Choosing moments to bound the energy of a C₁₁H₁₁ anion with one hexagon in the Hubbard model

The neutral parent is C₁₁H₁₁, with the SMILES [CH2]C(=C)c1ccccc1C=C. Its 11 carbons, numbered in that order, have one π orbital each, and the 11 bonds are 1–2–3, 4–5–…–11, 2–4 and 4–9. The Hamiltonian is H = −t Σ hᵢⱼ + U Σ nᵢ↑nᵢ↓, where hᵢⱼ = Σσ (c†ᵢσ cⱼσ + h.c.) hops along a bond. Here t = 1 and U = 6, so energies are in units of t.

E₀ is the lowest energy of this finite lattice model with 12 π electrons. Which of 11 families of constraints raise a lower bound on it most cheaply?

Bounds are rounded outwards (lower ones down, upper ones up), and in the table of candidates, shares between 1.5% and 2% are rounded down. Unless stated otherwise, gaps and percentages come from the printed numbers.

The Hückel levels are ±2.28825, ±1.61803, ±1.41421, ±0.87403, ±0.61803 and 0, so 12 free electrons close a shell below a gap of 0.61803, at a total of −13.63. With the interaction, the best determinant found, with Sᶻ = 1, gives E₀ ≤ 1.484, and a Lanczos vector of spin 1 over 213,444 determinants gives E₀ ≤ −0.001. Their difference, 1.485, serves as the correlation energy.

A ground state makes the matrix ⟨A†B⟩ positive semidefinite for A, B in any list of operators, and has ⟨A†(Σnᵢ − 12)⟩ = 0, so the least ⟨H⟩ under these conditions is a lower bound. The first list has 1, cᵢσ, nᵢ, nᵢ↑nᵢ↓, cᵢ↑cᵢ↓, the spins Sᵢ and their adjoints. Averaging over spin rotations and the symmetry (1↔3) leaves 341 unknown moments, and the bound is −7.626. No state has the optimal moments found. They make atom 10 empty, single and double with probabilities p₀ = 0.000, p₁ = 1.000 and p₂ = 0.000, for which Cauchy–Schwarz limits √(⟨h₉,₁₀⟩² + ⟨h₁₀,₁₁⟩²) to √(8p₁)(√p₀ + √p₂) = 0.00, yet they have √(0.831² + 1.812²) = 1.99.

At atom 2 the equations of motion are
  [c₂↑, H] = −c₁↑ − c₃↑ − c₄↑ + 6n₂↓c₂↑,
  [n₂↓c₂↑, H] = 6n₂↓c₂↑ − (n₂↓c₁↑ − S⁻₂c₁↓ + c†₁↓c₂↑c₂↓) − (n₂↓c₃↑ − S⁻₂c₃↓ + c†₃↓c₂↑c₂↓) − (n₂↓c₄↑ − S⁻₂c₄↓ + c†₄↓c₂↑c₂↓).
They suggest some of these 11 candidates, each taken together with adjoints, spin-rotated images and i ↔ j:
- Hubbard operators: nᵢ↓cᵢ↑ on the 11 atoms
- bond hops: c†ᵢσ cⱼσ′ on the 11 bonds
- bond pairs: cᵢσ cⱼσ′ on the 11 bonds
- spin-dressed electrons: Sᶻᵢcⱼ↑ + S⁻ᵢcⱼ↓ on the 11 bonds
- charge-dressed electrons: nᵢcⱼ↑ on the 11 bonds
- pair-dressed holes: c†ⱼ↓cᵢ↑cᵢ↓ on the 11 bonds
- exchange operators: Sᵢ·Sⱼ on the 11 bonds
- distant hops: c†ᵢσ cₖσ′ on the 14 pairs i, k two bonds apart
- two-site density matrices: ρ ⪰ 0 on the 11 bonds
- three-site density matrices: ρ ⪰ 0 on the 14 connected triples
- stationarity conditions: ⟨[H, A†B]⟩ = 0, true of any eigenstate, for A and B of the form cᵢ↑ or nᵢ↓cᵢ↑

Each round tries every candidate left. The table gives the share of the remaining gap that it closes, and in brackets the moments that it adds. Of those that close at least 2% and a third of the round's largest share, the best per added moment is kept. A row ends when its family is kept. We stop after six rounds. Figures for sets whose bounds aren't printed use unrounded values.

candidate | round 1 | round 2 | round 3 | round 4 | round 5 | round 6
Hubbard operators | 79% (137) | 67% (107)
bond hops | 72% (434) | 58% (414) | 8% (414) | 4% (376) | 0.3% (300) | 0.1% (300)
bond pairs | 45% (193) | 31% (173) | 0% (173) | 0% (160) | 1.9% (122) | 1% (122)
spin-dressed electrons | 0% (363) | 38% (333) | 40% (495)
charge-dressed electrons | 52% (363) | 17% (333) | 7% (495) | 10% (771) | 6% (620) | 6% (620)
pair-dressed holes | 49% (341) | 22% (321) | 4% (483) | 10% (759) | 8% (620) | 7% (620)
exchange operators | 0% (208) | 0% (208) | 0% (208) | 0% (208) | 0% (145) | 0% (145)
distant hops | 0% (581) | 10% (581) | 4% (556) | 7% (500) | 0% (487) | 0% (487)
two-site density matrices | 46% (30)
three-site density matrices | 79% (926) | 62% (896) | 37% (858) | 38% (719)
stationarity conditions | 0% (181) | 3% (171) | 1.9% (129) | 2% (129) | 7% (103)

round | added | moments | largest block | seconds for the kept set | E₀ ≥ | gap/correlation energy
1 | two-site density matrices | 371 | 20 | 0.2 | −4.130 | 278%
2 | Hubbard operators | 478 | 20 | 0.5 | −1.352 | 91%
3 | spin-dressed electrons | 973 | 40 | 1.4 | −0.810 | 54%
4 | three-site density matrices | 1692 | 40 | 5.7 | −0.504 | 34%
5 | stationarity conditions | 1795 | 40 | 7.7 | −0.468 | 31%
6 | pair-dressed holes | 2415 | 60 | 15 | −0.435 | 29%

The spin-dressed electrons work together with the two-site density matrices: they raise the bound by under 0.001 in round 1, but by 1.589 in round 2. Once the Hubbard operators are in, the gain from three-site density matrices falls from 2.555 to 0.505. Leaving one family out of the final set multiplies its gap by 1.00 (two-site density matrices), 1.62 (Hubbard operators), 1.64 (spin-dressed electrons), 1.65 (three-site density matrices), 1.07 (stationarity conditions) and 1.08 (pair-dressed holes).

Here are some uncertified moments of the optima found, beside the symmetry-averaged trial state's. Some spin correlations are left out.

moment | round 1 | round 2 | round 6 | trial state
⟨n₁⟩ | 1.166 | 1.027 | 1.053 | 1.036
⟨n₂⟩ | 1.087 | 1.098 | 1.111 | 1.094
⟨n₄⟩ | 1.069 | 1.163 | 1.170 | 1.182
⟨n₅⟩ | 1.035 | 1.112 | 1.102 | 1.086
⟨n₆⟩ | 1.010 | 1.108 | 1.088 | 1.092
⟨n₇⟩ | 1.004 | 1.107 | 1.088 | 1.096
⟨n₈⟩ | 1.048 | 1.109 | 1.098 | 1.082
⟨n₁↑n₁↓⟩ | 0.181 | 0.056 | 0.076 | 0.061
⟨n₂↑n₂↓⟩ | 0.147 | 0.165 | 0.171 | 0.158
⟨n₄↑n₄↓⟩ | 0.097 | 0.212 | 0.221 | 0.232
⟨n₅↑n₅↓⟩ | 0.085 | 0.156 | 0.148 | 0.140
⟨n₆↑n₆↓⟩ | 0.073 | 0.157 | 0.138 | 0.142
⟨n₇↑n₇↓⟩ | 0.070 | 0.156 | 0.138 | 0.144
⟨n₈↑n₈↓⟩ | 0.093 | 0.153 | 0.145 | 0.137
⟨h₁₂⟩ | 1.100 | 0.949 | 0.791 | 0.767
⟨h₂₄⟩ | 1.144 | 0.833 | 0.782 | 0.765
⟨h₄₅⟩ | 1.101 | 0.929 | 0.865 | 0.783
⟨h₄₉⟩ | 1.039 | 0.839 | 0.802 | 0.690
⟨h₅₆⟩ | 1.275 | 1.003 | 0.937 | 1.017
⟨h₆₇⟩ | 1.348 | 0.992 | 0.870 | 0.705
⟨h₇₈⟩ | 1.270 | 1.003 | 0.938 | 0.987
⟨S₁·S₂⟩ | – | – | −0.312 | −0.314
⟨S₂·S₄⟩ | – | – | −0.172 | −0.178
⟨S₄·S₅⟩ | – | – | −0.251 | −0.192
⟨S₄·S₉⟩ | – | – | −0.158 | −0.078
⟨S₅·S₆⟩ | – | – | −0.353 | −0.424
⟨S₆·S₇⟩ | – | – | −0.303 | −0.189

With the multipliers checked in interval arithmetic, the families kept give −0.435 ≤ E₀ ≤ −0.001. For other values of U, here is the bracket with the first list and Hubbard operators, and the share of it that one more family closes.

U | 1 | 2 | 4 | 8 | 16
E₀ ≤ | −10.454 | −7.686 | −3.315 | 2.811 | 12.208
E₀ ≥ | −10.630 | −8.343 | −4.636 | 1.106 | 10.405
bond hops | 8% | 9% | 5% | 2% | 2%
bond pairs | 0% | 0% | 0% | 0% | 0%
spin-dressed electrons | 68% | 60% | 48% | 47% | 50%
charge-dressed electrons | 37% | 19% | 13% | 16% | 31%
pair-dressed holes | 17% | 7% | 4% | 3% | 2%
exchange operators | 0% | 0% | 0% | 0% | 0%
distant hops | 0% | 0% | 0% | 0% | 0%
two-site density matrices | 12% | 6% | 7% | 24% | 50%
three-site density matrices | 42% | 41% | 40% | 53% | 71%
stationarity conditions | 2% | 1% | 0.4% | 0.4% | 1%